Rotational levels of ¹³⁰Te¹⁶O up to J = 80

For the ³Σ⁻ state of ¹³⁰Te¹⁶O, with electron spin ignored, let ρ = r/(1.829 Å) > 0 be the scaled bond length and z = 1 − 1/ρ. At rotational quantum number J, in cm⁻¹,

H_J = 0.3539(−d²/dρ² + J(J + 1)/ρ²) + V, V = 471600z² − 577000z³ − 321000z⁴ − 639000z⁵ + 17000000z⁶.

The constant B = 0.3539 belongs to the reduced mass 14.241 u. V was fitted to B3LYP/def2-TZVPP energies from 1.64 to 2.13 Å (rms error 2 cm⁻¹ about its unrounded minimum) and made to keep a single well outside that range; the rounded numbers define H_J.

Bound the lowest eigenvalue E(J) for J ≤ 80, and the rotational constant B₀ = 0.3539⟨1/ρ²⟩ of the J = 0 state. All claims are about this model, not about experiment.

Bounds, including the coefficients of linear ones, the range of B₀'s percentage change and any figure marked "at least", are rounded outwards (lower ones down, upper ones up). Gaps and percentages come from the printed numbers.

By Sturm's theorem V ≥ 361700z² for all z < 1. The right side is Kratzer's potential, 361700/ρ² − 723400/ρ + 361700. Its 1/ρ² term joins the centrifugal one, leaving a Coulomb problem at any J. With g = 361700/0.3539 = 1022040.12 and n = ½ + √(g + (J + ½)²),

E(J) ≥ 361700·(1 − g/n²).

At J = 0, n = 1011.460125 and E ≥ 357.6; at J = 80, n = 1014.659935 and E ≥ 2633.0. The curve 363000(z − 0.0005)² − 1, also under V and with its own g = 1025713.48, gives a lower bound β on the next level when n is raised by 1.

Trial functions ρ^p exp(−bρ) have rational moments. For J = 0 take p = 1151.9 and b = 1150, so that (2303.8 − k)⟨zᵏ⁺¹⟩ = (3.8 − 2k)⟨zᵏ⟩ + k⟨zᵏ⁻¹⟩ and ⟨z⟩ = 0.00165, ⟨z²⟩ = 0.000435543, ⟨z³⟩ = 1.40×10⁻⁶, ⟨z⁴⟩ = 5.67×10⁻⁷, ⟨z⁵⟩ = 1.39×10⁻⁹ and ⟨z⁶⟩ = 1.23×10⁻⁹. The kinetic energy is 0.3539·1150²/2302.8 = 203.245 and ⟨V⟩ = 205.402 − 0.805 − 0.182 − 0.001 + 0.021. The sum ε, rounded up below, is an upper bound, and with the variance σ² Temple's lower bound is ε − σ²/(β − ε).

J | Kratzer's bound | p | b | ε | σ² | β | Temple's bound
0 | 357.6 | 1151.9 | 1150 | 407.69 | 166 | 1070.8 | 407.42
20 | 505.9 | 1152.3 | 1150 | 555.85 | 165 | 1218.6 | 555.59
40 | 936.2 | 1151.3 | 1148 | 985.68 | 165 | 1647.2 | 985.43
60 | 1646.3 | 1149.1 | 1144 | 1695.64 | 165 | 2354.5 | 1695.38
80 | 2633.0 | 1145.5 | 1138 | 2683.13 | 165 | 3337.4 | 2682.87

At J = 80 the gap between the bounds, relative to the rotational energy 2275, is 2.2% with Kratzer's curve (300 ms) and 0.011% with Temple's (70 ms, given β). Mixing in the powers ρ^(p−2) to ρ^(p+2) gives [2683.05585, 2683.05597], or 5.3×10⁻⁶% (3 ms, given β, p and b), and with ρ^(p−4) to ρ^(p+4) the gap is 4.4×10⁻⁸% (8 ms). Those nine functions give 407.612796 ≤ E(0) ≤ 407.612797, 555.773290 ≤ E(20) ≤ 555.773291, 985.611690 ≤ E(40) ≤ 985.611691, 1695.568126 ≤ E(60) ≤ 1695.568127 and 2683.055950 ≤ E(80) ≤ 2683.055951.

H_J is linear in λ = J(J + 1), so E is a minimum of linear functions and concave in λ. It lies above the chord from λ = 0 to 6480, and below the line given by the J = 0 trial function, whose ⟨1/ρ²⟩ is 2300²/(2303.8·2302.8). For all 81 values of J at once,

407.612 + 0.351148λ ≤ E(J) ≤ 407.69 + 0.352887λ.

At J = 40 (λ = 1640) this reads 983.49472 ≤ E ≤ 986.42468. The chord loses 2.1 there, against 49 for Kratzer's curve.

B₀ is the slope at λ = 0, so it lies between the slopes of the chords on either side. The operator is just as well defined for the unphysical λ = ±¼. Thirteen functions give E ≥ 407.524578222 at λ = −¼, E ≤ 407.612796949 at 0 and E ≥ 407.701015641 at ¼, so 0.35287476 ≤ B₀ ≤ 0.35287491. Zero-point motion thus changes the rotational constant of ¹³⁰Te¹⁶O by −0.2897% to −0.2896%. Dunham's first-order estimate, with ω = 2√(0.3539·471600) and a₁ = −577000/471600 − 2, is B + 3B²(1 + a₁)/ω = 0.35287750, too high by at least 2.5×10⁻⁶.

Concavity also makes the rigid rotor E(0) + B₀λ an upper bound. Its certified excess, beside the usual centrifugal estimate (0.3539²/471600)λ², is:

J | excess | estimate
20 | [0.046904, 0.046970] | 0.0468474
40 | [0.71571, 0.71596] | 0.71429
60 | [3.56629, 3.56685] | 3.55754
80 | [11.1852, 11.1863] | 11.1516

At J = 80 the estimate is too low by at least 0.033.

Gaps and ratios use the printed bounds unless stated. Intermediate decimals and uncertified values are each rounded from full precision.